Casimir inequalities for the spin-(3/2, ½) Heisenberg zigzag ladder with unequal legs

Each cell n ∈ ℤ has spins aₙ and bₙ of lengths 3/2 and ½ (ħ = 1), and

H = Σₙ [2 (aₙ·bₙ + bₙ·aₙ₊₁) + 3 aₙ·aₙ₊₁ + bₙ·bₙ₊₁].

Bound the ground-state energy per cell, e, in exact rationals by adding angular momenta.

Bounds and percentage ranges are rounded outwards (lower ends down, upper ends up), but a fraction's decimal after ≈ is rounded to the nearest. The gap and percentages come from the printed bounds.

Averaged over n, let x = ⟨aₙ·bₙ + bₙ·aₙ₊₁⟩/2, y = ⟨aₙ·aₙ₊₁⟩ and z = ⟨bₙ·bₙ₊₁⟩, so that e = 4x + 3y + z. A block here is two groups of spins, with one coupling inside each and one between them. The pairs in a group of total length A add up to [A(A + 1) − Σs(s + 1)]/2, and groups of lengths A ≥ B have a scalar product in [−B(A + 1), AB]. A block's lowest level, averaged over its images under the lattice's symmetries, is a linear inequality on the means, and a linear program combines these.

Single bonds give x ≥ −5/4, y ≥ −15/4 and z ≥ −3/4, so e ≥ −5 − 45/4 − 3/4 = −17.

Blocks of three spins:
- (a₁ + b₁ + a₂)² ≥ 3/4 (spin ½ or more) puts its three pairs' sum at or above (3/4 − 2×15/4 − 3/4)/2, so 2x + y ≥ −15/4 (the last optimum had −25/4).
- With b₁ + b₂ of length 0 or 1, 2 a₂·(b₁ + b₂) + 5 b₁·b₂ is at least 0 − 15/4 = −15/4 or −5 + 5/4 = −15/4, so 4x + 5z ≥ −15/4 (was −35/4).
- a₂·(a₁ + a₃) ≥ −3/2×(3 + 1), so y ≥ −3 (was −15/4).
Then e = (8/5)(2x + y) + (1/5)(4x + 5z) + (7/5)y ≥ −6 − 3/4 − 21/5 = −219/20 = −10.95. An optimal point is x = −3/8, y = −3, z = −9/20. Such blocks of four, five or six gain nothing in x, y and z alone.

Bring in the uncoupled p = ⟨aₙ·bₙ₊₁ + bₙ·aₙ₊₂⟩/2 and q = ⟨aₙ·aₙ₊₂⟩, which must cancel in the end:
- With a₁ + b₁ + b₂ + a₃ of length 0, 1, 2, 3 or 4, 8 a₂·(a₁ + b₁ + b₂ + a₃) + 3 (a₁·b₁ + a₁·b₂ + a₁·a₃ + b₁·b₂ + b₁·a₃ + b₂·a₃) is at least −27/2, −61/2, −81/2, −87/2 or −87/2, so 22x + 16y + 3z + 6p + 3q ≥ −87/2.
- With b₁ + b₂ of length 0 or 1, −2 a₁·(b₁ + b₂) + 3 b₁·b₂ is at least 0 − 9/4 = −9/4 or −3 + 3/4 = −9/4, so −2x + 3z − 2p ≥ −9/4.
- With a₁ + b₁ and b₂ + a₃ of lengths (1, 1), (1, 2), (2, 1) or (2, 2), −2 (a₁ + b₁)·(b₂ + a₃) + a₁·b₁ + 2 b₂·a₃ is at least −2 − 5/4 − 5/2 = −23/4, −4 − 5/4 + 3/2 = −15/4, −4 + 3/4 − 5/2 = −23/4 or −8 + 3/4 + 3/2 = −23/4, so 3x − 2z − 4p − 2q ≥ −23/4.
- With a₁ + b₁ of length 1 or 2, −4 a₃·(a₁ + b₁) + 3 a₁·b₁ is at least −6 − 15/4 = −39/4 or −12 + 9/4 = −39/4, so 3x − 4p − 4q ≥ −39/4.
- With a₁ + a₃ of length 0, 1, 2 or 3, 2 a₂·(a₁ + a₃) + a₁·a₃ is at least 0 − 15/4 = −15/4, −5 − 11/4 = −31/4, −9 − 3/4 = −39/4 or −12 + 9/4 = −39/4, so 4y + q ≥ −39/4.
Then e = (167/948)(22x + 16y + 3z + 6p + 3q) + (181/948)(−2x + 3z − 2p) + (4/79)(3x − 2z − 4p − 2q) + (28/237)(3x − 4p − 4q) + (43/948)(4y + q) ≥ −4843/632 − 543/1264 − 23/79 − 91/79 − 559/1264 = −3153/316 ≈ −9.9778. An optimal point is x = −83/316, y = −223/79, z = −145/316, p = 221/316, q = 487/316.

All two-group blocks of up to six among seven consecutive spins (ordered a₁, b₁, a₂, …), with 9 unknowns, give e ≥ −9.9159 from 8 inequalities, a separate certificate that is not printed. The uncoupled p and q were picked with hindsight, by trying subsets of the means in this program's certificate.

From above, take products of blocks in which two groups at full length are coupled to their least total spin. The projection theorem gives the moments, and a bond between blocks has their product. Periods of 1, 2, 3 and 4 cells were searched.
- Single spins, repeated every two cells: point a₁, b₂ up and b₁, a₂ down. Then x = (−2×3/4 + 2×3/4)/4 = 0, y = −9/4 and z = −1/4, so e ≤ −7.
- Pairs, repeated every two cells: couple b₁ with b₂ to a singlet, so that ⟨b₁·b₂⟩ = −3/4; point a₁ up and a₂ down. Then x = 0, y = −9/4 and z = (−3/4 + 0)/2 = −3/8, so e ≤ −57/8 = −7.125.
- Up to four spins, repeated every four cells: couple a₁ + b₁ + a₃ (spin 7/2) with a₂ to total spin 2, pointing up, so that, for example, ⟨b₁·a₂⟩ = −27/28, ⟨a₁·a₂⟩ = −81/28, ⟨bᶻ₁⟩ = 3/7, ⟨aᶻ₁⟩ = 9/7 and ⟨aᶻ₂⟩ = −1; couple b₂ + a₄ + b₄ (spin 5/2) with b₃ to total spin 2, pointing down, so that, for example, ⟨b₃·a₄⟩ = −21/20, ⟨b₂·b₃⟩ = −7/20, ⟨aᶻ₄⟩ = −7/5, ⟨bᶻ₂⟩ = −7/15 and ⟨bᶻ₃⟩ = 1/3. Then x = (2×3/4 + 7/15 + 3/7 − 27/28 − 2×3/5 − 21/20)/8 = −43/420, y = (−2×81/28 − 2×9/5)/4 = −657/280 and z = (−2×1/5 − 2×7/20)/4 = −11/40, so e ≤ −811/105 ≈ −7.7238.

Numerically, locally translation-invariant density matrices on 8 spins certify e ≥ −9.590 (1 s for the best cluster tried), and a matrix-product state of bond dimension 32 certifies e ≤ −9.148 (1 s). The gap between the rational bounds −9.9159 (from all two-group blocks) and −811/105 is 2.19, about 24% of |e| ≈ 9.148. By the numerical bounds, the rational lower bound's own error is 14 to 36% of that gap.

The matrix-product state has x = −0.144, y = −2.728, z = −0.389, p = 0.217 and q = 1.688 (uncertified). Its excess over −3153/316, which includes its own error, is the sum of each inequality's slack times its multiplier:

inequality | slack | multiplier | product
22x + 16y + 3z + 6p + 3q ≥ −87/2 | 1.883 | 167/948 | 0.332
−2x + 3z − 2p ≥ −9/4 | 0.937 | 181/948 | 0.179
3x − 2z − 4p − 2q ≥ −23/4 | 1.852 | 4/79 | 0.094
3x − 4p − 4q ≥ −39/4 | 1.698 | 28/237 | 0.201
4y + q ≥ −39/4 | 0.526 | 43/948 | 0.024

These products, from the rounded means, add up to 0.830.

With coupling J on the z bonds, e = 4x + 3y + Jz. Keep to coupled pairs. Other blocks then matter too:
- b₂·(b₁ + b₃) ≥ −½×(1 + 1), so z ≥ −1/2.

J | optimal x, y, z | e ≥
0 to 5 | −3/8, −3, −9/20 | −21/2 − (9/20)J
5 to 12 | −5/16, −3, −1/2 | −41/4 − (1/2)J